Free energy of a spin-1 Heisenberg cluster of six sites

Quantum spins a, b, c, d, e, f of size 1 have H = ΣJ S·S′ = a·b + a·c + a·f + b·c + b·d + b·e + b·f + d·e + e·f. With ħ and Boltzmann's constant 1, bound F = −T ln Z at T = 2.

Bounds are rounded outwards (lower ones down, upper ones up), and the gaps between them come from the printed numbers.

There are 3⁶ = 729 states. With X = S(S + 1) = 2, the means mₙ of Hⁿ over them are m₁ = 0, m₂ = ΣJ²XX′/3 = (9×2²)/3 = 12 and, with four triangles, abc, abf, bde and bef, m₃ = (2/3)ΣΠ(JX) − ΣJ³XX′/6 = (2/3)(4×8) − 36/6 = 46/3. Exact integer traces give the next ones as 392, 35470/27, 526448/27, 8265362/81.

Adding angular momenta, (a·b + a·c + b·c) ≥ −3, f·(a + b + e) ≥ −4 and (b·d + b·e + d·e) ≥ −3, so H ≥ −10. Parallel spins give the ceiling 9.

Z/729 is the mean over the spectrum of φ(x) = exp(−(1/2)x), whose derivatives alternate in sign. A Gauss, Radau or Lobatto rule replaces the spectrum by a few weighted nodes with the same first K moments. It fixes none, one or both of those two ends as nodes, and the others are the roots of an orthogonal polynomial. By Hermite's remainder it overestimates Z if it has a node at −10, and otherwise underestimates it.
K = 2: Radau gives (3/28) φ(−10) + (25/28) φ(6/5) ≈ 15.90 + 0.49, so F ≥ −18.777.
   Radau gives (27/31) φ(−4/3) + (4/31) φ(9) ≈ 1.6964 + 0.0014, so F ≤ −14.242.
K = 3: Lobatto gives 0.04825 φ(−10) + 0.8645 φ(−41/117) + 0.08727 φ(9) ≈ 7.161 + 1.030 + 0.001, so F ≥ −17.390.
   Gauss, from the roots of 18x² − 23x − 216, gives 0.5907 φ(−2.884) + 0.4093 φ(4.161) ≈ 2.498 + 0.051, so F ≤ −15.054.
K = 4: Radau, from the roots of 2721x² − 8616x − 26485, gives 0.01859 φ(−10) + 0.6862 φ(−1.915) + 0.2952 φ(5.082) ≈ 2.759 + 1.788 + 0.023, so F ≥ −16.223.
   Radau, from the roots of 3105x² + 5283x − 24926, gives 0.40863 φ(−3.8090) + 0.54638 φ(2.1076) + 0.04499 φ(9) ≈ 2.7444 + 0.1905 + 0.0005, so F ≤ −15.337.
K = 5: Lobatto, from the roots of 5571x² + 756x − 47779, gives 0.008094 φ(−10) + 0.5090 φ(−2.997) + 0.4463 φ(2.861) + 0.03659 φ(9) ≈ 1.201 + 2.278 + 0.107 + 0.0004, so F ≥ −15.738.
   Gauss, from the roots of x³ − 2.7530x² − 29.149x + 17.703, gives 0.27647 φ(−4.5351) + 0.58756 φ(0.5821) + 0.13597 φ(6.706) ≈ 2.6695 + 0.4392 + 0.0048, so F ≤ −15.454.
K = 6: Radau, from the roots of x³ − 4.9116x² − 22.314x + 38.714, gives 0.0039797 φ(−10) + 0.37710 φ(−3.7603) + 0.5196 φ(1.420) + 0.09930 φ(7.252) ≈ 0.5906 + 2.4717 + 0.2555 + 0.0026, so F ≥ −15.584.
   Radau, from the roots of x³ + 1.79940x² − 21.4031x − 18.8425, gives 0.17205 φ(−5.2122) + 0.54026 φ(−0.84838) + 0.2604 φ(4.261) + 0.02726 φ(9) ≈ 2.3306 + 0.8257 + 0.0309 + 0.0003, so F ≤ −15.501.

Twenty traces took 0.3 s. Gaps are relative to −T ln 729 − F, which is 2.34 at the last row's midpoint, and K = 11 is skipped.
K | F ≥ | F ≤ | gap
6 | −15.584 | −15.501 | 3.5%
7 | −15.533 | −15.514 | 0.81%
8 | −15.5228 | −15.5182 | 0.20%
9 | −15.51982 | −15.51897 | 0.036%
10 | −15.51939 | −15.51921 | 0.0077%
12 | −15.5192555 | −15.5192509 | 0.00020%
13 | −15.51925220 | −15.51925165 | 2.4×10⁻⁵%
For the lower bound at K = 6, the bond-by-bond floor −18 gives −15.927, and the floor −7.84 from a certified diagonalization gives −15.549.

The susceptibility has χT = tr M²e^(−H/T)/Z, with M = ΣSᶻ. The same rules bound that trace, on the spectrum weighted by M², and it is divided by the opposite bound on Z. The mean of M² over all states is ΣX/3 = 4, that of M²H is (2/9)ΣJXX′ = 8, and higher powers of H give 620/9, 9848/27, 251996/81, 5422264/243. With K = 12:
T | F ≥ | F ≤ | χT ≥ | χT ≤
8 | −53.442 | −53.441 | 3.154 | 3.155
4 | −27.696 | −27.695 | 2.567 | 2.568
2 | −15.520 | −15.519 | 1.856 | 1.857
1 | −10.299 | −10.295 | 1.169 | 1.179
1/2 | −8.74 | −8.42 | 0.32 | 1.67